A wire network of eight cells at flux 1/10 per square

1 2 3 4
5 6 7 8

Equal digits mark the unit squares of one cell, and thin wires follow the cells' outlines. With f = 1/10 flux quanta per square, bound the lowest eigenvalue λ of (−i d/ds − a)², where a is the vector potential along a wire and junctions are Kirchhoff. In a superconductor, λ sets the Little–Parks shift of Tc.

Bounds are rounded outwards (lower ones down, upper ones up). Percentages come from the printed bounds.

From the picture's lower left corner, the junctions are at A(1, 2), B(2, 2), C(3, 2), D(0, 1), E(1, 1), F(2, 1), G(3, 1), H(4, 1), I(1, 0), J(2, 0), K(3, 0). A ring of length P whose flux is δ from an integer costs at least (2πδ/P)². Share out each wire's kinetic energy among rings:

cells enclosed | wires | P | flux | level | share | share×level ≥
1, 5 | AD AE DI EI | 6 | 1/5 | π²/225 | 1/2 | 0.0219
4, 8 | CG CH GK HK | 6 | 1/5 | π²/225 | 1/2 | 0.0219
1, 2, 3 | AB AD BC CG DE EF FG | 8 | 3/10 | 9π²/1600 | 1/2 | 0.0277
2, 5, 6 | AB AE BF DE DI FJ IJ | 8 | 3/10 | 9π²/1600 | 1/2 | 0.0277
3, 4, 7 | BC BF CH FJ GH GK JK | 8 | 3/10 | 9π²/1600 | 1/2 | 0.0277
6, 7, 8 | EF EI FG GH HK IJ JK | 8 | 3/10 | 9π²/1600 | 1/2 | 0.0277

No wire's shares may exceed 1 in all, and each wire collects share×level from every ring through it. The phase θ is for later.

wire | cells beside it | ℓ | θ = 2πf∫x dy | share used | cost per probability
AB | 2 | 1 | 0 | 1 | 0.0277 + 0.0277 = 0.0554
AD | 1 | 2 | 0 | 1 | 0.0219 + 0.0277 = 0.0496
AE | 1, 2 | 1 | −π/5 | 1 | 0.0219 + 0.0277 = 0.0496
BC | 3 | 1 | 0 | 1 | 0.0277 + 0.0277 = 0.0554
BF | 2, 3 | 1 | −2π/5 | 1 | 0.0277 + 0.0277 = 0.0554
CG | 3, 4 | 1 | −3π/5 | 1 | 0.0219 + 0.0277 = 0.0496
CH | 4 | 2 | −4π/5 | 1 | 0.0219 + 0.0277 = 0.0496
DE | 1, 5 | 1 | 0 | 1 | 0.0277 + 0.0277 = 0.0554
DI | 5 | 2 | 0 | 1 | 0.0219 + 0.0277 = 0.0496
EF | 2, 6 | 1 | 0 | 1 | 0.0277 + 0.0277 = 0.0554
EI | 5, 6 | 1 | −π/5 | 1 | 0.0219 + 0.0277 = 0.0496
FG | 3, 7 | 1 | 0 | 1 | 0.0277 + 0.0277 = 0.0554
FJ | 6, 7 | 1 | −2π/5 | 1 | 0.0277 + 0.0277 = 0.0554
GH | 4, 8 | 1 | 0 | 1 | 0.0277 + 0.0277 = 0.0554
GK | 7, 8 | 1 | −3π/5 | 1 | 0.0219 + 0.0277 = 0.0496
HK | 8 | 2 | −4π/5 | 1 | 0.0219 + 0.0277 = 0.0496
IJ | 6 | 1 | 0 | 1 | 0.0277 + 0.0277 = 0.0554
JK | 7 | 1 | 0 | 1 | 0.0277 + 0.0277 = 0.0554

The cheapest wire bounds the whole, so λ ≥ 0.0496, set by AD, AE, CG, CH, DI, EI, GK and HK. From above, London's trial state has constant modulus. If its phase winds (0, 0, 0, 0, 0, 0, 0, 0) times around the cells, its loop currents 2πj obey Kirchhoff's equations, with lengths as resistances and winding − flux as the source:

4j₁ − j₂ − j₅ = −1/10
−j₁ + 4j₂ − j₃ − j₆ = −1/10
−j₂ + 4j₃ − j₄ − j₇ = −1/10
−j₃ + 4j₄ − j₈ = −1/10
−j₁ + 4j₅ − j₆ = −1/10
−j₂ − j₅ + 4j₆ − j₇ = −1/10
−j₃ − j₆ + 4j₇ − j₈ = −1/10
−j₄ − j₇ + 4j₈ = −1/10

Thus j = (−3, −4, −4, −3, −3, −4, −4, −3)/50, and Σj×(right side) = 7/125. Times 4π², over the total length 22, this gives λ ≤ 0.1005. The windings (0, 0, 0, 0, 0, 0, 1, 0) give the next-lowest value, 0.4004.

Solving on each wire gives an exact count. The levels below k² number Σ⌊kℓ/π⌋ plus the negative pivots of the Hermitian matrix with diagonal Σ cot kℓ and off-diagonals −Σexp(iθ)/sin kℓ.

Here every kℓ is below π, so only the pivots count.

k | pivots, A to K | count
0.3122 | 7.58, 7.90, 6.24, 5.41, 7.72, 8.67, 8.87, 3.45, 3.84, 3.69, 0.0037 | 0
0.3123 | 7.58, 7.89, 6.24, 5.40, 7.71, 8.67, 8.87, 3.45, 3.84, 3.69, −0.00091 | 1

The count gives 0.097468 ≤ λ ≤ 0.097532. The rings reach 51% of that upper bound, and London's exceeds it by 3.0%.

The three methods at this and other fields:

flux f | rings' bound, best shares | λ | London's bound | windings
1/16 | 0.0207 | 0.0388 to 0.0389 | 0.0393 | (0, 0, 0, 0, 0, 0, 0, 0)
1/10 | 0.0529 | 0.097468 to 0.097532 | 0.101 | (0, 0, 0, 0, 0, 0, 0, 0)
1/8 | 0.0828 | 0.149 to 0.150 | 0.158 | (0, 0, 0, 0, 0, 0, 0, 0)
3/16 | 0.125 | 0.265 to 0.266 | 0.354 | (0, 0, 0, 0, 0, 0, 0, 0)
1/4 | 0.218 | 0.384 to 0.385 | 0.498 | (0, 0, 0, 0, 0, 0, 1, 0)
3/8 | 0.190 | 0.469 to 0.470 | 0.646 | (0, 0, 1, 0, 0, 1, 0, 0)
1/2 | 0.308 | 0.403 to 0.404 | 0.557 | (0, 1, 0, 1, 1, 0, 1, 0)